An electron in a tetragonal nanocrystal with 18 facets

In nm, the crystal is cut out by x ≤ 4, z ≤ 6, x + y ≤ 7 and 2x + z ≤ 10, with their images under all sign changes and the exchange of x and y. Bound the lowest eigenvalue λ of the continuum −∇² with hard walls, and the confinement energy 38.1λ/m meV for an effective mass of m = 0.2 electron masses.

Bounds are rounded outwards (lower ones down, upper ones up). Gaps, percentages and energies in meV come from the printed bounds.

facet | copies | corners | area | distance from (0, 0, 0) | copies×area/distance
x = 4 | 4 | (4, −3, −2), (4, 3, −2), (4, 3, 2), (4, −3, 2) | 24 | 4 | 24
z = 6 | 2 | (−2, −2, 6), (2, −2, 6), (2, 2, 6), (−2, 2, 6) | 16 | 6 | 16/3
x + y = 7 | 4 | (4, 3, −2), (7/2, 7/2, −3), (3, 4, −2), (3, 4, 2), (7/2, 7/2, 3), (4, 3, 2) | 5√2 | 7√2/2 | 40/7
2x + z = 10 | 8 | (7/2, −7/2, 3), (4, −3, 2), (4, 3, 2), (7/2, 7/2, 3), (2, 2, 6), (2, −2, 6) | 23√5/2 | 2√5 | 46

The volume is 128 + 64 + 140/3 + 920/3 = 1636/3, and a ball of that volume has a lower level (Faber–Krahn), so λ ≥ 0.3842. A trial state that is constant on scaled copies of the surface gives λ ≤ π²Σ(area/distance)/(3×volume) ≈ π²×81.048/(3×545.33), at most 0.4890.

The section at height z or −z has the area S = 62 for 0 ≤ z ≤ 2, 82 − 8z − z² for 2 ≤ z ≤ 3 and 100 − 20z + z² for 3 ≤ z ≤ 6. By Faber–Krahn in the plane it costs at least V = (2.4048255…)²π/S, so the lowest level of −f″ + Vf is a lower bound. With each slab's least V, integrate −f″ + Vf = 0.387f downwards from f(6) = 0:

down to z | largest S | V ≥ | −f′/f
5.6 | 19.36 | 0.938 | 2.57
5.2 | 23.04 | 0.788 | 1.36
4.8 | 27.04 | 0.671 | 0.958
4.4 | 31.36 | 0.579 | 0.750
4 | 36.00 | 0.504 | 0.613
3.6 | 40.96 | 0.443 | 0.511
3.2 | 46.24 | 0.392 | 0.426
2.8 | 51.76 | 0.351 | 0.351
2.4 | 57.04 | 0.318 | 0.284
2 | 62.00 | 0.293 | 0.221
1.6 | 62.00 | 0.293 | 0.168
1.2 | 62.00 | 0.293 | 0.122
0.8 | 62.00 | 0.293 | 0.080
0.4 | 62.00 | 0.293 | 0.041
0 | 62.00 | 0.293 | 0.0033

With no node and f still growing at the middle, λ ≥ 0.387. Among states even under x → −x, y → −y and z → −z, Liu's Crouzeix–Raviart bound (10560 faces) puts the first two levels above 0.404 and 0.983. Given the second, Lehmann–Goerisch turns each Ritz upper bound into a lower one, here with polynomials on 106 tetrahedra:

degree | functions | lower | upper | gap/upper | time
2 | 140 | 0.4226 | 0.4285 | 1.4% | 20 ms
3 | 472 | 0.42500 | 0.42534 | 0.080% | 50 ms
4 | 1120 | 0.425122 | 0.425204 | 0.019% | 0.1 s
6 | 3788 | 0.425157 | 0.425171 | 0.0033% | 1.0 s

With 0.425157 ≤ λ ≤ 0.425171, the energy is 80.9924 to 80.9951 meV, of which Faber–Krahn proves 90% and the slices 91%. The lowest level that is odd under x → −x lies in [0.92883, 0.92919], by the same method, so it is 95.947 to 96.019 meV higher. The lowest level that is odd under z → −z lies in [0.72429, 0.72442], by the same method, so it is 56.982 to 57.010 meV higher.